Spin conditions in density-matrix bounds: SbO⁻, (8e, 6o)

The bond length is set to 1.90 Å. H is the Coulomb Hamiltonian of 8 electrons in the 6 natural orbitals of a CASSCF/def2-TZVP (core potential on Sb) solution, averaged equally over ³A₂ and ¹A₂, with 12 inner orbitals (7 a₁, 1 a₂, 2 b₁, 2 b₂) kept full. This finite model is defined by its integrals in double precision, and its lower bounds say nothing about the continuum.

Orbitals (C2v labels; main atomic weights):
1 (a₁): σ; O 2p 71%, Sb 5p 26%
2 (b₁), 3 (b₂): π; O 2p 67%, Sb 5p 32%
4 (b₁), 5 (b₂): π*; Sb 5p 66%, O 2p 31%
6 (a₁): σ*; Sb 5p 56%, O 2p 20%, non-valence 12%

The determinant Φ with occupations |222110⟩ and unpaired spins up lies at −314.1174 hartree. E is H's lowest triplet eigenvalue, in millihartree (mEh) from there, and −E will be called the correlation energy. How much does each way of imposing the spin tighten the lower bound, and can the bounds order the triplet and the singlet of this H?

Energy bounds are rounded outwards (lower ones down, upper ones up). The gaps and percentages that follow come from the printed numbers.

⟨H⟩ is linear in the one- and two-electron density matrices (the moments), so its minimum under conditions that every state obeys is a lower bound, here certified in interval arithmetic. The minimizing moments are called the optimum. With annihilators a, occupations n = a†a and their total N, ⟨B†B⟩ ≥ 0 for any linear combination B of monomials aa (D), a†a† (Q) or a†a (G). For aaa (T1) or a†aa (T2), the three-electron terms cancel in ⟨B†B + BB†⟩ ≥ 0. T2′ is ⟨B†B + CC†⟩ ≥ 0, where C is of type a†aa and B adds single annihilators to it.

Full CI (28 ³A₂ functions) gives a state Ψ with the leading weights |222110⟩ 0.927, |211220⟩ 0.029, |112211⟩ 0.014, |121121⟩ 0.014, |022112⟩ 0.010, |111221⟩ 0.0024 and occupations 1.945, 1.953, 1.953, 1.047, 1.047, 0.056. Ψ proves E ≤ −71.755 and is numerically exact, so a lower bound's gap to that is its own slack. The lowest singlet (¹A₂, led by |222110⟩ 0.906, |211220⟩ 0.053) is at most −53.006 and the lowest quintet (⁵B₁, led by |221111⟩ 0.938, |211211⟩ 0.049) is at most 253.6.

With only ⟨X(N − 8)⟩ = 0, for X = 1 or a†a, every spin is admitted. ⟨X(S_z − 1)⟩ = 0 admits every S ≥ 1. ⟨S²⟩ = 2 on spin-averaged moments admits mixtures, such as 2/3 singlet and 1/3 quintet (2/3×0 + 1/3×6 = 2). Those trial states give 2/3×(−53.006) + 1/3×253.6 ≈ 49.2, which is above E, so this mixture does no harm. One can also fix ⟨S²⟩ together with any S_z of the triplet. In the top component, S_z = 1, which is Ψ's and has 5 ↑ and 3 ↓ electrons, ⟨S₋S₊⟩ = 2 − 1×2 = 0, so ⟨XS₊⟩ = 0 as well.

Lower bounds on E, with gaps over the correlation energy:
imposed | moments | DQG | DQG+T1 | DQG+T1+T2′ | seconds | ⟨S²⟩ at DQG
no spin | 120 | −77.81 (8.4%) | −76.31 (6.3%) | −72.851 (1.5%) | 0.1/0.2/0.5 | 1.96
S², averaged | 120 | −77.28 (7.7%) | −75.93 (5.8%) | −72.842 (1.5%) | 0.09/0.1/0.4 | 2.00
S_z = 1 alone | 276 | −74.35 (3.6%) | −73.89 (3.0%) | −72.255 (0.70%) | 0.4/0.6/2.6 | 2.00
S², S_z = 0 | 276 | −76.42 (6.5%) | −75.75 (5.6%) | −72.684 (1.3%) | 0.3/0.3/2.3 | 2.00
S², S_z = 1, S₊ | 276 | −74.35 (3.6%) | −73.88 (3.0%) | −72.223 (0.65%) | 0.2/0.4/1.5 | 2.00

The top component closes 53% of the averaged DQG gap.

Even in the top component, the DQG optimum violates T1, for example on orbitals 1 [σ], 2 [π], 4, 5 [π*] and 6 [σ*]. Take B₁ = a₅↓a₄↓a₁↑ and B₂ = a₆↑a₅↓a₂↓ (braces are anticommutators).
rounded mean of | Ψ | DQG
{B₁†, B₁} = n₁↑n₄↓n₅↓ + (1−n₁↑)(1−n₄↓)(1−n₅↓) = 1 − n₁↑ − n₄↓ − n₅↓ + n₁↑n₄↓ + n₁↑n₅↓ + n₄↓n₅↓ | 0.0403 | 0.0474
{B₂†, B₂} = n₂↓n₅↓n₆↑ + (1−n₂↓)(1−n₅↓)(1−n₆↑) | 0.0144 | 0.0139
{B₁†, B₂} = −[n₅↓ + (1−n₅↓)]a†₁↑a†₄↓a₆↑a₂↓ = −a†₁↑a†₄↓a₆↑a₂↓ | 0.0233 | 0.0263
In the last column the cross term's size exceeds the Cauchy–Schwarz limit √(0.0474×0.0139) = 0.0257. For B = B₁ − 2B₂, ⟨B†B + BB†⟩ = 0.0474 + 4×0.0139 − 4×0.0263 = −0.0022, against 0.0047 in Ψ. Alone, this 2×2 block gains next to nothing.

There too, the DQG optimum violates T2, for example on orbitals 1 [σ], 2, 3 [π], 5 [π*] and 6 [σ*]. Take B₁ = a†₁↑a₃↓a₂↓ and B₂ = a†₆↑a₅↓a₂↓.
rounded mean of | Ψ | DQG
{B₁†, B₁} = (1−n₁↑)n₂↓n₃↓ + n₁↑(1−n₂↓)(1−n₃↓) = n₁↑ − n₁↑n₂↓ − n₁↑n₃↓ + n₂↓n₃↓ | 0.0402 | 0.0473
{B₂†, B₂} = n₂↓n₅↓(1−n₆↑) + (1−n₂↓)(1−n₅↓)n₆↑ | 0.0144 | 0.0139
{B₁†, B₂} = [n₂↓ + (1−n₂↓)]a†₃↓a†₆↑a₅↓a₁↑ = a†₃↓a†₆↑a₅↓a₁↑ | 0.0233 | 0.0263
In the last column the cross term's size exceeds the Cauchy–Schwarz limit √(0.0473×0.0139) = 0.0256. For B = B₁ − 2B₂, ⟨B†B + BB†⟩ = 0.0473 + 4×0.0139 − 4×0.0263 = −0.0023, against 0.0046 in Ψ. Alone, this 2×2 block gains next to nothing.

With averaged moments, the DQG optimum violates T1, for example on orbitals 1 [σ] and 6 [σ*]. For B = a₆↑a₁↓a₁↑, {B†, B} = n₁↑n₁↓n₆↑ + (1−n₁↑)(1−n₁↓)(1−n₆↑) = 1 − n₁↑ − n₁↓ − n₆↑ + n₁↑n₁↓ + n₁↑n₆↑ + n₁↓n₆↑ has the mean 0.001 in the averaged Ψ, but −0.002 in that optimum.

The singlet is bounded with averaged moments and ⟨S²⟩ = 0. With the top component's bounds and the two trial energies, that encloses its height above the triplet.
conditions | singlet ≥ | at least | at most
DQG | −57.89 | −57.89 − (−71.755) = 13.865 | −53.006 − (−74.35) = 21.344
DQG+T1 | −57.52 | −57.52 − (−71.755) = 14.235 | −53.006 − (−73.88) = 20.874
DQG+T1+T2′ | −53.963 | −53.963 − (−71.755) = 17.792 | −53.006 − (−72.223) = 19.217
DQG proves that the triplet is the lower of the two in these orbitals, and the last rung pins the splitting to a width of 1.425, or 7.6% of the trial energies' difference.